Bounds on the charge dispersion of a superconducting island with Josephson energy −20 cos φ − 25 cos 3φ + 10 cos 4φ

A superconducting island has H = 4(n − g)² + V in units of its charging energy e²/2C, with V = −20 cos φ − 25 cos 3φ + 10 cos 4φ. The phase φ has period 2π, and n = −i d/dφ counts Cooper pairs, with no cut-off. The offset charge is g. V has a local minimum of −35.0 at φ = 0; local minima of −20.5 at φ ≈ ±2.15; local maxima of 17.5 at φ ≈ ±1.31; a local maximum of 55.0 at φ = π. Bound the charge dispersion, Δ, which is the ground energy at g = ½ minus that at g = 0.

Bounds, including derived ones, are rounded outwards (lower ones down, upper ones up). The relative width of Δ's interval comes from the printed numbers.

Gauging g away makes ψ periodic at g = 0 and antiperiodic at g = ½. Let E₀ be the lowest periodic level, and E₊ and E₋ the lowest even and odd antiperiodic ones, so that Δ = min(E₊, E₋) − E₀. In z = cos φ, V = 80z⁴ − 100z³ − 80z² + 55z + 10. Each of these states has the sign of a known function G, so μₜ = ∫zᵗ Gψ dφ are moments of a positive measure (Handy and Bessis). Write (H − E)Gh = GR, with primes for d/dz. Then ∫GRψ = 0 for h = zᵗ is their recursion, and their Hankel minors are nonnegative.
For E₀, with G = 1 and μ₀ = 1:
  R = (4z² − 4)h″ + 4zh′ + (80z⁴ − 100z³ − 80z² + 55z + 10 − E)h
  80μₜ₊₄ − 100μₜ₊₃ − 80μₜ₊₂ + 55μₜ₊₁ + [2(2t² + 5) − E]μₜ − 4t(t − 1)μₜ₋₂ = 0
  μ₄ = (−10 + E − 55μ₁ + 80μ₂ + 100μ₃)/80
  μ₅ = (−50 + 5E − 331μ₁ + 4Eμ₁ + 180μ₂ + 820μ₃)/320
  μ₆ = (−282 + 41E − 2535μ₁ + 20Eμ₁ + 1764μ₂ + 16Eμ₂ + 4820μ₃)/1280
  μ₂μ₄ − μ₃² = (−10μ₂ + Eμ₂ − 55μ₁μ₂ + 80μ₂² + 100μ₂μ₃ − 80μ₃²)/80 ≥ 0
For E₊, with G = cos(φ/2) and μ₀ = 1:
  R = (4z² − 4)h″ + (8z − 4)h′ + (80z⁴ − 100z³ − 80z² + 55z + 11 − E)h
  80μₜ₊₄ − 100μₜ₊₃ − 80μₜ₊₂ + 55μₜ₊₁ + [(4t² + 4t + 11) − E]μₜ − 4tμₜ₋₁ − 4t(t − 1)μₜ₋₂ = 0
  μ₄ = (−11 + E − 55μ₁ + 80μ₂ + 100μ₃)/80
  μ₅ = (−39 + 5E − 351μ₁ + 4Eμ₁ + 180μ₂ + 820μ₃)/320
  μ₆ = (−243 + 41E − 2507μ₁ + 20Eμ₁ + 1620μ₂ + 16Eμ₂ + 4820μ₃)/1280
  μ₂μ₄ − μ₃² = (−11μ₂ + Eμ₂ − 55μ₁μ₂ + 80μ₂² + 100μ₂μ₃ − 80μ₃²)/80 ≥ 0
For E₋, with G = sin(φ/2) and μ₀ = 1:
  R = (4z² − 4)h″ + (8z + 4)h′ + (80z⁴ − 100z³ − 80z² + 55z + 11 − E)h
  80μₜ₊₄ − 100μₜ₊₃ − 80μₜ₊₂ + 55μₜ₊₁ + [(4t² + 4t + 11) − E]μₜ + 4tμₜ₋₁ − 4t(t − 1)μₜ₋₂ = 0
  μ₄ = (−11 + E − 55μ₁ + 80μ₂ + 100μ₃)/80
  μ₅ = (−71 + 5E − 351μ₁ + 4Eμ₁ + 180μ₂ + 820μ₃)/320
  μ₆ = (−403 + 41E − 2763μ₁ + 20Eμ₁ + 1620μ₂ + 16Eμ₂ + 4820μ₃)/1280
  μ₂μ₄ − μ₃² = (−11μ₂ + Eμ₂ − 55μ₁μ₂ + 80μ₂² + 100μ₂μ₃ − 80μ₃²)/80 ≥ 0

An h with R > 0 contradicts this, and so excludes E. For G = 1 and E = −21,
  h = −z⁴ + 0.5z² − 0.82z + 0.224
  h′ = −4z³ + z − 0.82
  h″ = −12z² + 1
  R = −80z⁸ + 100z⁷ + 120z⁶ − 170.6z⁵ − 35.08z⁴ + 70.7z³ + 8.48z² − 16.38z + 2.944
R is positive for −1 < z < 1, with minimum 0.022 at z ≈ 0.907. Here h changes sign at z ≈ 0.324. Kept only where h < 0, so that hR < 0, the test function is a trial state of energy below E, so E₀ < −21.
For G = cos(φ/2) and E = −22.1,
  h = z⁴ + 0.6z² − 0.3z + 0.343
  h′ = 4z³ + 1.2z − 0.3
  h″ = 12z² + 1.2
  R = 80z⁸ − 100z⁷ − 32z⁶ − 29z⁵ + 122.54z⁴ + 6.7z³ − 57.68z² + 1.735z + 7.7533
R is positive for −1 < z < 1. As h > 0 too, the local energy E + R/h exceeds E, and E₊ > −22.1 (Barta).
The table has the best bounds found as more moments are used, each with an exactly checked h. Diagonalization guides the search for E.

moments up to | E₀ | E₊ | E₋ | Δ | seconds
z⁴ | [−35.1, 55.5] | [−34.1, 56.1] | [−34.3, 56.3] | ≤ 91.2 | 0.09
z⁶ | [−25.5, 12.2] | [−24.5, 8.2] | [−22.1, 22.8] | ≤ 33.7 | 0.1
z⁸ | [−22.6, −21.1] | [−22.00, −21.40] | [−6.5, 4.7] | ≤ 1.2 | 0.1
z¹⁰ | [−21.79, −21.52] | [−21.76, −21.54] | [−1.6, 1.5] | ≤ 0.25 | 0.2
z¹² | [−21.675, −21.621] | [−21.664, −21.633] | [−1.0, 0.1] | ≤ 0.042 | 0.2
z¹⁶ | [−21.64751, −21.64722] | [−21.64742, −21.64722] | [−0.437, −0.411] | ≤ 0.00029 | 0.3
z²⁰ | [−21.64736786, −21.64736741] | [−21.64732174, −21.64732140] | [−0.42482, −0.42459] | [0.00004567, 0.00004646] | 0.4
z²⁴ | [−21.6473676369, −21.6473676322] | [−21.6473215742, −21.6473215727] | [−0.42469764, −0.42469673] | [0.0000460580, 0.0000460642] | 0.7

The last interval for Δ has a width of 1.3×10⁻⁴ times its midpoint. At g = ½ the ground state is even about φ = 0 in this gauge, and the first excitation energy lies in [21.222623932, 21.222624845].

The same method gives Δ as the capacitance is scaled, with V and the unit of energy kept. The factors 2 and 3 were not tried, as diagonalization gives too small a Δ there.

factor | Δ
0.5 | [0.00770520, 0.00770589]
1 | [0.0000460580, 0.0000460642]